An electron in an orthorhombic nanocrystal with 8 facets

In nm, the crystal is cut out by x + y ≤ 4 and y + z ≤ 5, with their images under all sign changes. Bound the lowest eigenvalue λ of the continuum −∇² with hard walls, and the confinement energy 38.1λ/m meV for an effective mass of m = 0.25 electron masses.

Bounds are rounded outwards (lower ones down, upper ones up). Gaps, percentages and energies in meV come from the printed bounds.

facet | copies | corners | area | distance from (0, 0, 0) | copies×area/distance
x + y = 4 | 4 | (4, 0, −5), (0, 4, −1), (0, 4, 1), (4, 0, 5) | 24√2 | 2√2 | 48
y + z = 5 | 4 | (−4, 0, 5), (4, 0, 5), (0, 4, 1) | 16√2 | 5√2/2 | 128/5

The volume is 128 + 320/3 = 704/3, and a ball of that volume has a lower level (Faber–Krahn), so λ ≥ 0.6741. A trial state that is constant on scaled copies of the surface gives λ ≤ π²Σ(area/distance)/(3×volume) ≈ π²×73.600/(3×234.67), at most 1.032.

The section at height z or −z has the area S = 32 for 0 ≤ z ≤ 1 and 30 + 4z − 2z² for 1 ≤ z ≤ 5. By Faber–Krahn in the plane it costs at least V = (2.4048255…)²π/S, so the lowest level of −f″ + Vf is a lower bound. With each slab's least V, integrate −f″ + Vf = 0.707f downwards from f(5) = 0:

down to z | largest S | V ≥ | −f′/f
4.75 | 3.875 | 4.68 | 4.33
4.5 | 7.500 | 2.42 | 2.32
4.25 | 10.875 | 1.67 | 1.63
4 | 14.00 | 1.29 | 1.26
3.75 | 16.88 | 1.07 | 1.03
3.5 | 19.50 | 0.931 | 0.865
3.25 | 21.88 | 0.830 | 0.737
3 | 24.00 | 0.757 | 0.633
2.75 | 25.88 | 0.702 | 0.545
2.5 | 27.50 | 0.660 | 0.469
2.25 | 28.88 | 0.629 | 0.403
2 | 30.00 | 0.605 | 0.342
1.75 | 30.88 | 0.588 | 0.288
1.5 | 31.50 | 0.576 | 0.238
1.25 | 31.88 | 0.569 | 0.192
1 | 32.00 | 0.567 | 0.150
0.75 | 32.00 | 0.567 | 0.110
0.5 | 32.00 | 0.567 | 0.073
0.25 | 32.00 | 0.567 | 0.037
0 | 32.00 | 0.567 | 0.0023

With no node and f still growing at the middle, λ ≥ 0.707. Among states even under x → −x, y → −y and z → −z, Liu's Crouzeix–Raviart bound (9704 faces) puts the first two levels above 0.761 and 1.8. Given the second, Lehmann–Goerisch turns each Ritz upper bound into a lower one, here with polynomials on 39 tetrahedra:

degree | functions | lower | upper | gap/upper | time
2 | 56 | 0.792 | 0.816 | 2.9% | 10 ms
3 | 183 | 0.80221 | 0.80268 | 0.059% | 20 ms
4 | 428 | 0.802398 | 0.802460 | 0.0077% | 40 ms
6 | 1428 | 0.8024263 | 0.8024324 | 0.00076% | 0.2 s

With 0.8024263 ≤ λ ≤ 0.8024324, the energy is 122.289 to 122.291 meV, of which Faber–Krahn proves 84% and the slices 88%. The lowest level that is odd under x → −x lies in [1.70025, 1.70068], by the same method, so it is 136.82 to 136.90 meV higher. The lowest level that is odd under y → −y lies in [1.81906, 1.81965], by the same method, so it is 154.93 to 155.03 meV higher. The lowest level that is odd under z → −z lies in [1.31659, 1.31681], by the same method, so it is 78.357 to 78.393 meV higher.